A sum of squares for seven Pauli strings on three qubits

Each site has a spin ½ with Pauli matrices X, Y, Z, and a string is a product of these. Enclose the lowest eigenvalue E₀ of
  (a) H = −X₁X₂ + X₁X₃ + Z₁X₃ + Z₁Z₃ + X₂X₃ + Z₂X₃ + Z₁X₂X₃
  (b) H = 2X₁X₂ + 2X₁X₃ + 2Z₁X₃ − Z₁Z₃ + X₂X₃ − 3Z₂X₃ − 2Z₁X₂X₃
  (c) H = −3X₁X₂ − X₁X₃ + 3Z₁X₃ + 4Z₁Z₃ − X₂X₃ − 3Z₂X₃ + 3Z₁X₂X₃

Bounds are rounded outwards (lower ones down, upper ones up). Unless stated otherwise, percentages come from the rounded numbers as printed.

(a) Giving each term its own lowest eigenvalue, E₀ ≥ −7. The aim is to write the energy as a constant plus squares A†A, whose means cannot be negative. In A†A, two strings with real coefficients leave a cross term only if they commute, and a relative factor i reverses that. Take
  A₁ = 1 + 3Z₁X₂X₃ + Z₁ − iZ₁Y₂ − iY₁X₃ − iX₂Y₃
    A₁†A₁ = 14 + 6Z₁X₂X₃ + 2Z₁ + 6X₂X₃ + 6Z₂X₃ − 6X₁X₂ + 6Z₁Z₃ − 2X₁X₃
  A₂ = 6 + 4X₁X₃ + 3Z₁X₃ − Z₁
    A₂² = 62 + 48X₁X₃ + 36Z₁X₃ − 12Z₁ − 6X₃
Let W = 6A₁†A₁ + A₂², and compare it with the energy term by term:
operator | coefficient in W | in 36H
X₁X₂ | 6·(−6) = −36 | −36
X₁X₃ | 6·(−2) + 48 = 36 | 36
Z₁X₃ | 36 | 36
Z₁Z₃ | 6·6 = 36 | 36
X₂X₃ | 6·6 = 36 | 36
Z₂X₃ | 6·6 = 36 | 36
Z₁X₂X₃ | 6·6 = 36 | 36
Z₁ | 6·2 − 12 = 0 | 0
X₃ | −6 | 0
1 | 6·14 + 62 = 146 | 0
So 36H = W − 146 + 6X₃. As ⟨W⟩ ≥ 0 and no string's mean exceeds 1 in size, E₀ ≥ (−146 − 6)/36 = −38/9 ≥ −4.2223.

For an upper bound, take the state (unnormalized, with Z = 1 on ↑):
  5|↑↑↑⟩ − 6|↑↑↓⟩ + 3|↑↓↑⟩ − 4|↑↓↓⟩ + 3|↓↑↑⟩ − 2|↓↑↓⟩ + 2|↓↓↑⟩ − |↓↓↓⟩ on sites 1, 2 and 3, with ⟨X₁X₂⟩ = 33/52, ⟨X₁X₃⟩ = −3/4, ⟨Z₁X₃⟩ = −17/26, ⟨Z₁Z₃⟩ = −1/4, ⟨X₂X₃⟩ = −45/52, ⟨Z₂X₃⟩ = −11/26, ⟨Z₁X₂X₃⟩ = −31/52
This gives ⟨H⟩ = −33/52 − 3/4 − 17/26 − 1/4 − 45/52 − 11/26 − 31/52 = −217/52 ≤ −4.1730.

Hence −4.2223 ≤ E₀ ≤ −4.1730, a gap of 1.2% of the trial energy's depth below the spectrum's mean (at 0). Numerically (uncertified) E₀ ≈ −4.1876, so the lower bound has 70% of the slack. Of the unrounded lower bound's slack in the ground state, in shares rounded to add up, the squares in turn hold 40%, 31%, and the leftover terms 29%.

(b) Term by term, E₀ ≥ −13. Take
  A₁ = 4Z₂X₃ + 2iX₁Y₂X₃ + 3X₁Z₂ + 3Z₁Z₂
    A₁†A₁ = 38 + 16X₁X₂ + 24X₁X₃ + 24Z₁X₃ + 12X₂X₃
  A₂ = 2X₁X₃ + 12X₂X₃ − 6Z₁ + 9iY₂ + 3iZ₁X₂Y₃
    A₂†A₂ = 274 + 48X₁X₂ − 144Z₁X₂X₃ − 216Z₂X₃ − 72Z₁Z₃
Let W = 6A₁†A₁ + A₂†A₂:
operator | in W | in 72H
X₁X₂ | 6·16 + 48 = 144 | 144
X₁X₃ | 6·24 = 144 | 144
Z₁X₃ | 6·24 = 144 | 144
Z₁Z₃ | −72 | −72
X₂X₃ | 6·12 = 72 | 72
Z₂X₃ | −216 | −216
Z₁X₂X₃ | −144 | −144
1 | 6·38 + 274 = 502 | 0
So 72H = W − 502. As ⟨W⟩ ≥ 0, E₀ ≥ −251/36 ≥ −6.9723.

For an upper bound, take the state:
  2|↑↑↑⟩ + |↑↑↓⟩ − |↑↓↑⟩ + 2|↑↓↓⟩ − 4|↓↑↑⟩ − 5|↓↑↓⟩ + |↓↓↑⟩ + 2|↓↓↓⟩ on sites 1, 2 and 3, with ⟨X₁X₂⟩ = −1/14, ⟨X₁X₃⟩ = −1/2, ⟨Z₁X₃⟩ = −11/14, ⟨Z₁Z₃⟩ = 3/14, ⟨X₂X₃⟩ = −5/14, ⟨Z₂X₃⟩ = 11/14, ⟨Z₁X₂X₃⟩ = 4/7
This gives ⟨H⟩ = 2·(−1/14) + 2·(−1/2) + 2·(−11/14) − 3/14 − 5/14 − 3·(11/14) − 2·(4/7) = −95/14 ≤ −6.7857.

Hence −6.9723 ≤ E₀ ≤ −6.7857, a gap of 2.7% of the trial energy's depth below the spectrum's mean (at 0). Numerically E₀ ≈ −6.8254, so the lower bound has 79% of the slack. The squares hold 94%, 6%.

(c) Term by term, E₀ ≥ −18. Take
  A₁ = 9X₁X₂ − 4X₂X₃ − 6iY₁X₂X₃ + iX₁Y₂X₃ + iZ₁Y₂X₃ − 3iY₁X₂Z₃ − X₁Z₂
    A₁†A₁ = 145 − 72X₁X₃ + 108Z₁X₃ − 18Z₂X₃ + 54Z₁Z₃ + 20X₁Z₂ − 4Z₁Z₂ + 24Y₁Y₃ − 2X₂X₃
  A₂ = 2X₁X₂ − 6X₁X₃ + 9X₂X₃ + 6Z₁ + 5iY₂ − 5iZ₁X₂Y₃
    A₂†A₂ = 207 − 24X₂X₃ + 36X₁X₃ − 20X₁Z₂ − 20Y₁Y₃ − 108X₁X₂ + 108Z₁X₂X₃ − 90Z₂X₃ + 90Z₁Z₃
Let W = A₁†A₁ + A₂†A₂:
operator | in W | in 36H
X₁X₂ | −108 | −108
X₁X₃ | −72 + 36 = −36 | −36
Z₁X₃ | 108 | 108
Z₁Z₃ | 54 + 90 = 144 | 144
X₂X₃ | −2 − 24 = −26 | −36
Z₂X₃ | −18 − 90 = −108 | −108
Z₁X₂X₃ | 108 | 108
X₁Z₂ | 20 − 20 = 0 | 0
Z₁Z₂ | −4 | 0
Y₁Y₃ | 24 − 20 = 4 | 0
1 | 145 + 207 = 352 | 0
So 36H = W − 352 − 10X₂X₃ + 4Z₁Z₂ − 4Y₁Y₃. Thus E₀ ≥ (−352 − 10 − 4 − 4)/36 = −185/18 ≥ −10.2778.

For an upper bound, take the state:
  |↑↑↑⟩ + 2|↑↑↓⟩ + 2|↑↓↓⟩ + 6|↓↑↑⟩ + 4|↓↑↓⟩ + 3|↓↓↑⟩ + 2|↓↓↓⟩ on sites 1, 2 and 3, with ⟨X₁X₂⟩ = 15/37, ⟨X₁X₃⟩ = 22/37, ⟨Z₁X₃⟩ = −28/37, ⟨Z₁Z₃⟩ = −16/37, ⟨X₂X₃⟩ = 26/37, ⟨Z₂X₃⟩ = 20/37, ⟨Z₁X₂X₃⟩ = −22/37
This gives ⟨H⟩ = −3·(15/37) − 22/37 + 3·(−28/37) + 4·(−16/37) − 26/37 − 3·(20/37) + 3·(−22/37) = −367/37 ≤ −9.9189.

Hence −10.2778 ≤ E₀ ≤ −9.9189, a gap of 3.6% of the trial energy's depth below the spectrum's mean (at 0). Numerically E₀ ≈ −9.9746, so the lower bound has 84% of the slack. The squares hold 19%, 16%, and the leftover terms 65%.